An image state above a polarizable sheet

A sheet with screening length r₀ = 400 gives v = 0.25/z − 0.25∫₀^∞ e^(−t) dt/(z + 200t). In atomic units H = −½ d²/dz² + V on the continuum z > 0, with a hard wall at 0 and V = −v. Enclose E, the lowest level.

Bounds are rounded outwards (lower ones down, upper ones up), and coefficients so as to raise the parabola. Gaps and percentages come from the printed numbers.

Near 0, v ≈ 0.25/z − 0.00125 ln(112.3/z), and far out v ≈ 50/z² − 20000/z³. Since V ≥ −0.25/z, the Coulomb level with no nodes, n = 1, gives E ≥ −0.25²/(2·1²) = −1/32. V is concave in z², so it lies below the parabola −0.03562 + 0.0001398z² that touches at z = 9.5. Its frequency is ω = √0.0002796, so E ≤ −0.03562 + 1.5ω ≤ −0.01053.

The positive function ψ = z (z + 15)^(−0.255) exp(−0.233z) has
  Hψ/ψ = V − 0.0271445 + 0.25/z − 0.076415/(z + 15) − 0.1600125/(z + 15)².
Interval arithmetic shows that this exceeds −0.0275 everywhere, so by Barta's theorem E does too.
Some values, each from the unrounded v:
z | z·v | V | parabola | Hψ/ψ
0.2 | 0.248 | −1.24 | −0.0356 | −0.0249
0.6 | 0.246 | −0.410 | −0.0356 | −0.0261
2 | 0.240 | −0.120 | −0.0351 | −0.0271
3 | 0.236 | −0.0787 | −0.0344 | −0.0273
5 | 0.230 | −0.0460 | −0.0321 | −0.0273
6 | 0.227 | −0.0379 | −0.0306 | −0.0273
9 | 0.220 | −0.0244 | −0.0243 | −0.0272
20 | 0.200 | −0.00998 | 0.0203 | −0.0269
30 | 0.186 | −0.00621 | 0.0902 | −0.0268

Temple's E ≥ ⟨H⟩ − variance/(ρ − ⟨H⟩) needs a floor ρ under all but one level. Counting nodes in a staircase below V gives ρ = −0.0056. The trial φ = z exp(−0.25z) has Hφ = z (−0.03125)exp(−0.25z) + (V + 0.25/z)φ, so ⟨H⟩ ≈ 0.03125 − 0.05847 = −0.02722, the first term being kinetic, with variance 5.26e-7. Subtracting 5.26e-7/0.0216 gives E ≥ −0.02725.

Lehmann's and Ritz's bounds from z (1 + (α − 0.25)z)exp(−αz), with a geometric sequence of α chosen afresh in each row. The moments (uncertified) are Ritz's, and the variance is that of the mixture with the highest Temple bound. Gaps are relative to the binding at the best upper bound.
functions | first α | ratio | ⟨z⟩ | ⟨v⟩ | variance | lower | upper | gap/binding | seconds, given the α
1 | 0.25 | – | 6.00 | 0.0585 | 5.3e-7 | −0.027249 | −0.027224 | 9.2e-4 | 0.008
2 | 0.24 | 1.3 | 6.13 | 0.0573 | 1.7e-8 | −0.02723615 | −0.02723535 | 2.9e-5 | 0.01
3 | 0.17 | 1.5 | 6.13 | 0.0573 | 1.1e-8 | −0.02723576 | −0.02723540 | 1.3e-5 | 0.01
5 | 0.2 | 1.3 | 6.13 | 0.0573 | 1.5e-9 | −0.027235519 | −0.027235468 | 1.9e-6 | 0.01
8 | 0.2 | 1.3 | 6.13 | 0.0573 | 3.0e-10 | −0.0272354731 | −0.0272354692 | 1.4e-7 | 0.02

So −0.0272354731 ≤ E ≤ −0.0272354692. Half of the variance comes from z < 2.6 with one function, and from z < 23 with 8. Relative to the binding energy, the earlier lower bounds fall short of the best upper one by 15% (Coulomb) and 0.97% (Barta). The state is bound by about 741 meV, 0.32 nm above the wall on average.

Some low levels:
level | parabola | lower | upper
1 | −0.01053 | −0.027236 | −0.027235
2 | −0.000936 | −0.005366 | −0.005365
3 | −0.000126 | −0.001793 | −0.001792
4 | −0.0000111 | −0.000734 | −0.000733
The first two levels' upper bounds give binding energies in the ratio 5.1, against 4 for 1/z.